Gap of a frustration-free condensate with 4 modes

N bosons with annihilators a, b, c, d have the Hamiltonian H/N, where H = B₁†B₁ + 3B₂†B₂ + B₃†B₃ and
B₁ = a² − c²
B₂ = a² − d²
B₃ = ac − b²
Bound the least nonzero level Δ as N → ∞.

All bounds are rounded outwards (lower ones down, upper ones up). The percentage width comes from the printed bounds.

H is a sum of positive terms hᵢⱼ, one for each pair of particles. On monomials in the creation operators it acts by differentiation, and is an integer matrix. Two particles: H = [[8,−2,−6], [−2,2,0], [−6,0,6]] on a²,c²,d²; H = [[1,−2], [−1,2]] on ac,b²; and H = 0 on any other pair. So a pair term has norm at most 13.292.

Upper bounds. A condensate φ on which every B vanishes has zero energy. Move one boson to an eigenvector of the weighted sum of ∇B∇Bᵀ/|φ|². That state is an eigenstate of H/N up to an error of order 1/√N, so each nonzero eigenvalue x is at least Δ. For example, by amplitudes a:b:c:d,
1:1:1:1 has [[17,−2,−3,−12], [−2,4,−2,0], [−3,−2,5,0], [−12,0,0,12]]/4, x(4x³ − 38x² + 81x − 48) = 0, so Δ ≤ 1.0653.

Lower bounds. H² sums products of pair terms that coincide (≥ 0), share one particle (T) or are disjoint (R ≥ 0). If T + tR ≥ κH for n particles and some fixed t, averaging over the n-subsets of N particles gives T + tR(n − 3)/(N − 3) ≥ κH(N − 2)/(n − 2). For large N the left side is at most H², so Δ ≥ κ/(n − 2). For n = 3, κ is the least generalized eigenvalue away from the zero mode. On the classes of connected states on which H acts:
a³,ac²,ad²,b²c: H = [[24,−2,−6,0], [−6,4,0,−2], [−18,0,6,0], [0,−2,0,2]], T = [[384,−36,−96,4], [−108,18,24,−6], [−288,24,72,0], [12,−6,0,2]], κ³ − 17κ² + 12κ + 48 = 0, κ = −1.324
a²b,bc²,bd²: H = [[8,−2,−6], [−2,2,0], [−6,0,6]], T = [[0,0,0], [0,0,0], [0,0,0]], κ² = 0, κ = 0
a²c,ab²,c³,cd²: H = [[10,−2,−6,−6], [−2,2,0,0], [−2,0,6,0], [−6,0,0,6]], T = [[42,−18,−36,−12], [−18,2,12,12], [−12,4,24,0], [−12,12,0,0]], κ³ − 5κ² − 12κ + 48 = 0, κ = −3.247
a²d,c²d,d³: H = [[8,−2,−18], [−2,2,0], [−6,0,18]], T = [[72,0,−216], [0,0,0], [−72,0,216]], κ(κ − 12) = 0, κ = 0
abc,b³: H = [[1,−6], [−1,6]], T = [[4,−24], [−4,24]], κ = 4
acd,b²d: H = [[1,−2], [−1,2]], T = [[0,0], [0,0]], κ = 0
That proves nothing.
For n = 4, t = 1, κ is the least generalized eigenvalue away from the zero mode. On the classes of connected states on which H acts:
the 8 states connected to a⁴: 2κ⁷ − 195κ⁶ + 6613κ⁵ − 94912κ⁴ + 540116κ³ − 233232κ² − 6315840κ + 9206784 = 0, κ = −3.085
a³b,abc²,abd²,b³c: H = [[24,−2,−6,0], [−6,4,0,−6], [−18,0,6,0], [0,−2,0,6]], T + R = [[384,−36,−96,12], [−108,26,24,−42], [−288,24,72,0], [12,−14,0,30]], κ³ − 21κ² + 76κ + 48 = 0, κ = −0.5468
a³c,a²b²,ac³,acd²,b²c²,b²d²: H = [[27,−2,−6,−6,0,0], [−3,10,0,0,−2,−6], [−6,0,9,0,−2,0], [−18,0,0,7,0,−2], [0,−2,−3,0,4,0], [0,−6,0,−1,0,8]], T + R = [[558,−68,−156,−120,16,24], [−102,36,24,24,−8,−24], [−156,16,90,24,−20,0], [−360,48,72,84,0,−24], [24,−8,−30,0,12,0], [36,−24,0,−12,0,24]], κ(31κ⁴ − 984κ³ + 7804κ² − 19984κ + 14592) = 0, κ = 0
a³d,ac²d,ad³,b²cd: H = [[24,−2,−18,0], [−6,4,0,−2], [−18,0,18,0], [0,−2,0,2]], T + R = [[600,−36,−504,4], [−108,18,72,−6], [−504,24,432,0], [12,−6,0,2]], κ³ − 29κ² + 72κ + 48 = 0, κ = −0.5449
a²bc,ab³,bc³,bcd²: H = [[10,−6,−6,−6], [−2,6,0,0], [−2,0,6,0], [−6,0,0,6]], T + R = [[50,−78,−36,−12], [−26,30,12,12], [−12,12,24,0], [−12,36,0,0]], κ³ − 9κ² + 4κ + 48 = 0, κ = −1.921
a²bd,bc²d,bd³: H = [[8,−2,−18], [−2,2,0], [−6,0,18]], T + R = [[72,0,−216], [0,0,0], [−72,0,216]], κ(κ − 12) = 0, κ = 0
a²cd,ab²d,c³d,cd³: H = [[10,−2,−6,−18], [−2,2,0,0], [−2,0,6,0], [−6,0,0,18]], T + R = [[114,−18,−36,−252], [−18,2,12,36], [−12,4,24,0], [−84,12,0,216]], κ³ − 17κ² + 48κ + 48 = 0, κ = −0.7766
abcd,b³d: H = [[1,−6], [−1,6]], T + R = [[4,−24], [−4,24]], κ = 4
That proves nothing.

Lower bounds on Δ as n grows. Knabe's version uses only the n-particle gap ε and the pair term's norm, and the other columns are κ/(n − 2):
n | largest matrix | gap ε of H ≥ | Knabe (ε − 13.292)/(n − 2) | t = 0 | t = 1 | t = 100 | seconds
3 | 4 | 1.553 | none | fails (≈ −3.2) | fails (≈ −3.2) | fails (≈ −3.2) | 0.02
4 | 8 | 1.996 | none | fails (≈ −2.4) | fails (≈ −1.5) | fails (≈ −0.96) | 0.02
5 | 10 | 2.973 | none | fails (≈ −1.2) | fails (≈ −0.52) | 0.311 | 0.03
7 | 20 | 4.98 | none | fails (≈ −0.47) | 0.275 | 0.959 | 0.05
10 | 47 | 8.39 | none | 0.0387 | 0.637 | 1.051 | 0.1
15 | 120 | 14.09 | 0.0613 | 0.269 | 0.844 | 1.0606 | 0.3
25 | 455 | 24.85 | 0.502 | 0.340 | 0.948 | 1.0628 | 5

So 1.0628 ≤ Δ ≤ 1.0653, a width of 0.23% of the upper bound. A worst state (uncertified) at n = 25, t = 100 has mean composition 25:26:24:25%, against 25:25:25:25% for the best condensate above.